Is there a gap in a weighted Motzkin chain?

Each site of an infinite chain has the states |0⟩, |u⟩, |d⟩, and H = Σhᵢ, where hᵢ acts on 2 consecutive sites as P₁ + P₂ + P₃ + P₄, with orthogonal projectors on
P₁: |0u⟩ − |u0⟩
P₂: |d0⟩ − |0d⟩
P₃: 2|00⟩ − 3|ud⟩
P₄: |du⟩
Bound Δ, the infimum of the positive spectrum over all finite defects and domain walls between zero-energy states.

Lower bounds on the levels εₘ are rounded down.

The moves conserve the count N(u) − N(d). Up to period 3, the repeating patterns on which no term acts are u and d.

On 3 sites, h₁+h₂ splits the strings on which it acts into connected classes:
000 0ud u0d ud0: [[16,−12,0,−12], [−12,31,−13,0], [0,−13,26,−13], [−12,0,−13,31]]/26, eigenvalues 0, 21/26, 31/26, 2
00u 0u0 u00 uud udu (and 1 more with this spectrum): [[21,−13,0,0,−12], [−13,26,−13,0,0], [0,−13,21,−12,0], [0,0,−12,18,0], [−12,0,0,0,44]]/26, characteristic polynomial (x − 1)(676x⁴ − 2704x³ + 3211x² − 1014x + 36), eigenvalues 0.0405, 0.426, 1, 1.57, …
0uu u0u uu0 (and 1 more with this spectrum): [[1,−1,0], [−1,2,−1], [0,−1,1]]/2, eigenvalues 0, 1/2, 3/2
0du d0u du0: [[3,−1,0], [−1,2,−1], [0,−1,3]]/2, eigenvalues 1/2, 3/2, 2
duu (and 1 more with this spectrum): 1

Lower bounds. Let εₘ be the least nonzero level of m consecutive terms with open ends. Terms more than 1 apart commute, so their products are ≥ 0, and ‖h‖ ≤ 1. Squaring the block and adding its translates, as Knabe did, then gives Δ ≥ (mεₘ − 1)/(m − 1), which no length below makes positive. A semidefinite program also looks for a γ for which H² − γH splits into positive m-term pieces and positive distant products, so Δ ≥ γ.
m | largest matrix | εₘ ≥ | in the class of | unknowns in the program | γ | seconds
2 | 5 | 0.0405 | 00u | 4 | fails (≈ −0.89) | 0.01
3 | 12 | 0.0269 | 0000 | 50 | fails (≈ −0.056) | 0.03
4 | 30 | 0.0408 | 00uuu | 371 | none | 0.1
5 | 76 | 0.0366 | 00uuuu | – | not run | 0.03
6 | 196 | 0.0323 | 00uuuuu | – | not run | 0.1

Upper bounds. H maps a finite defect in such patterns only to other shapes and positions of it, and any positive level among these is at least Δ (z is the Bloch phase per step, tried at ±1). A search of hundreds of defects for low levels gave these examples:
- …ddd uuu… cannot move. On it H = 1.
- …uuu 0 uuu… only hops, in steps of 1. On it 2H = 2 − z − z⁻¹. Its rank is 0 at z = 1 but 1 at z = −1. So a band rises continuously from zero, as about 0.50 times the squared change in wave number.

Hence Δ = 0, and no block of any length could give a positive bound.